Two-dimensional He⁺ in an anisotropic trap, odd in x and z: finding a lower bound with a short, complete proof

An electron moves in the xz plane at distance r from a charge 2 fixed at the origin, and at distance ρ from the z axis. A harmonic trap centred on the origin has frequency 0.25 along z and 0.8 across. E is the lowest level that is odd in x and z. In atomic units
  H = −∇²/2 + V, with V = −2/r + 8ρ²/25 + z²/32.
A large variational calculation gives a computed E, which guides the searches but is not used in the proofs. The task is to prove a lower bound without a basis set, and to find an upper bound.

The configurations are 0 ≤ ρ ≤ r, and V = −2/r + r²/32 + 231ρ²/800. The lowest state is unique and has no nodes beyond those that its symmetry forces, so it is χ times a function of r and ρ², where χ = xz. As ∇²χ = 0, ∇²(χf) = χΔf, where Δf = ∇²f + 2∇χ·∇f/χ. Then, off the axis,
  |∇r|² = 1, |∇ρ|² = 1, ∇r·∇ρ = ρ/r, Δr = 5/r, Δρ = 2/ρ.

The local energy of φ = χ exp(−S) is
  W = Hφ/φ = V + ΔS/2 − |∇S|²/2.
For any state ψ of this form, integration by parts gives ⟨ψ|H − W|ψ⟩ = ∫|∇ψ − ψ∇φ/φ|²/2 ≥ 0, so E ≥ inf W (Barta's inequality). Here S must be finite inside the region. It may have cusps, but no kink across a line, which would add a delta function to W. To be checked by hand, the proof must be short, so allow at most 25 terms in the numerator of W minus a constant, as one fraction in r and ρ. Limits are for ε → 0⁺. Proved bounds are rounded outwards.

A beam search adds simple terms to S one at a time, within that limit, with constants sized from the variational calculation. At each step it keeps up to three forms of S, judged by their gap to the computed E and the length of the numerator, and in all it tries about 220. The steps below retrace the start of the winning form, and show in hindsight that all but the last fall short of the final bound. Each new term is compared with others that are picked afterwards, from those that do clearly worse, or from the best few of those that are too long for the search.

Start with S = αr, for which
  W = (5α − 4)/(2r) − α²/2 + r²/32 + 231ρ²/800.
A search over simple configurations finds one that bounds inf W from above.
  At r = 2, ρ = 0 (along the axis), W is W₁ = −α²/2 + 5α/4 − 7/8.
So inf W ≤ W₁ = −3/32 − (4α − 5)²/32. Whatever the coefficients, that is at most −0.09.

Some candidates for a term βf, with all the coefficients optimized (computed):
  f | terms in the numerator | best β | inf W
  ρ⁴/(r³(5 + r)) | 26 | no gain (meaning under about 1% of what is left to gain)
  ρ² | 5 | 0.18 | 0.42
  r/(3 + ρ²) | 19 | −1.6 | 0.37
Another candidate within the limit, rρ²/(1 + r), does better at this step. But the winning form has f = ρ², for which Δf = 6, so that S = αr + βρ² and
  W = (5α − 4)/(2r) + 3β − α²/2 − 2αβρ²/r + r²/32 + (231 − 1600β²)ρ²/800.
A search over simple configurations finds a few that bound inf W from above.
  At r = 1.5, ρ = 1.5 (perpendicular to the axis), W is W₁ = −α²/2 − 3αβ − 9β²/2 + 5α/3 + 3β − 46/75.
  At r = 3, ρ = 0 (along the axis), W is W₂ = −α²/2 + 5α/6 + 3β − 37/96.
So inf W ≤ 2W₁/3 + W₂/3 = −α²/2 − 2αβ − 3β² + 25α/18 + 3β − 3869/7200 = 9493/21600 − (18α + 36β − 25)²/648 − (9β − 1)²/81. Whatever the coefficients, that is at most 0.44.

Some candidates for a term γf, with all the coefficients optimized (computed):
  f | terms in the numerator | best γ | inf W
  ρ⁴/r³ | 12 | −0.018 | 0.450
  ρ⁴/(1 + r)³ | 36 | −0.079 | 0.447
  ρ²/(1 + ρ²) | 17 | 0.023 | 0.429
  r² | 6 | 0.080 | 0.477
Another candidate within the limit, (r² − ρ²)/(5 + r), does better at this step. But the winning form has f = r², for which Δf = 12, so that S = αr + βρ² + γr².
The winning form has two more terms, ρ²/(5 + r)² and (r² − ρ²)/(5 + r)², which raise inf W to about 0.560 (computed). But no short proof is found beyond this step, so stop here.
This step's optimum has α ≈ 0.827, β ≈ 0.187 and γ ≈ 0.0803. To leave room to round the coefficients, aim for E ≥ 0.47.

Round the coefficients to fractions one at a time, optimizing the rest again. Repeat with larger denominators, and keep the shortest proof found. With S = 4r/5 + 11ρ²/60 + r²/12,
  ∂S/∂r = 4/5 + r/6
  ∂S/∂ρ = 11ρ/30
  ΔS = 4/r + 21/10
Multiply W − 0.47 by D = 7200r, which is positive, one part at a time:
  D(V − 0.47) = −14400 − 3384r + 225r³ + 2079rρ²
  DΔS/2 = 14400 + 7560r
  D|∇S|²/2 = 4r(24 + 5r)² + 88ρ²(24 + 5r) + 484rρ²
    = 2304r + 960r² + 2112ρ² + 100r³ + 924rρ²
  N = D(W − 0.47) = 1872r − 960r² − 2112ρ² + 125r³ + 1155rρ²
Put ρ = rv, with r ≥ 0 and 0 ≤ v ≤ 1. Then
  N = rN₁
  N₁ = 1872 − 960r + 125r² − 2112rv² + 1155r²v²
    Its terms come closest to cancelling near r = 1.2, v² = 1, so try simple squares, including some that are small there, and choose among them by linear programming:
    = 256v²(6 − 5r)²/5 + 105(1 − v²)(4 − r)² + 20(1 − v²)(3 − r)² + 12 + 84v²/5
In the final forms, every term is a product of squares and of factors that are nonnegative in the allowed ranges, so W ≥ 0.47 everywhere, and E ≥ 0.47.

For an upper bound, try ψ = χP exp(−S), with S = αr and P a polynomial. With the parameters optimized (computed), a constant polynomial gives 0.718. Add up to three more terms, one at a time, for as long as each closes at least 5% of the gap to the computed E and leaves the working short.
For the first of them, eight candidates are tried. The best, and a few of those that do clearly worse, would give:
  rρ²: 0.662
  r: 0.663
  ρ²: 0.637
  r³: 0.657
  r⁴: 0.685
Keep ρ².
The other seven are tried for the next term, and are listed in the same way:
  r: 0.592
  ρ⁴: 0.610
  r³: 0.634
  rρ²: 0.617
  r⁴: 0.632
Keep r.
The other six are tried for the next term. The best, ρ⁴, would give 0.591, which gains too little, so it is not kept.

Take S = 9r/5 and P = 3 − 3ρ² + 10r. By the variational principle E ≤ ⟨WP² + |∇P|²/2⟩/⟨P²⟩, where ⟨X⟩ is the mean of X with weight |χ|² exp(−2S). Here
  W = V + ΔS/2 − |∇S|²/2 = 5/(2r) − 81/50 + r²/32 + 231ρ²/800
  P² = 9 + 60r + 100r² − 18ρ² − 60rρ² + 9ρ⁴
  |∇P|²/2 = 50 − 60ρ²/r + 18ρ²
Averaged over directions with weight |χ|², ρ² → r²/2, ρ⁴ → 5r⁴/16 and ρ⁶ → 7r⁶/32. The radial integral has the weight r⁵, with r from 0 to ∞. Every integrand is then a polynomial times an exponential, and ∫rⁿ exp(−kr) = n!/kⁿ⁺¹.
With the exact means, ⟨P²⟩ ≈ 238.5 and ⟨WP² + |∇P|²/2⟩ ≈ 141.3, which proves E ≤ 0.593.

Together, 0.47 ≤ E ≤ 0.593, a window of 0.123.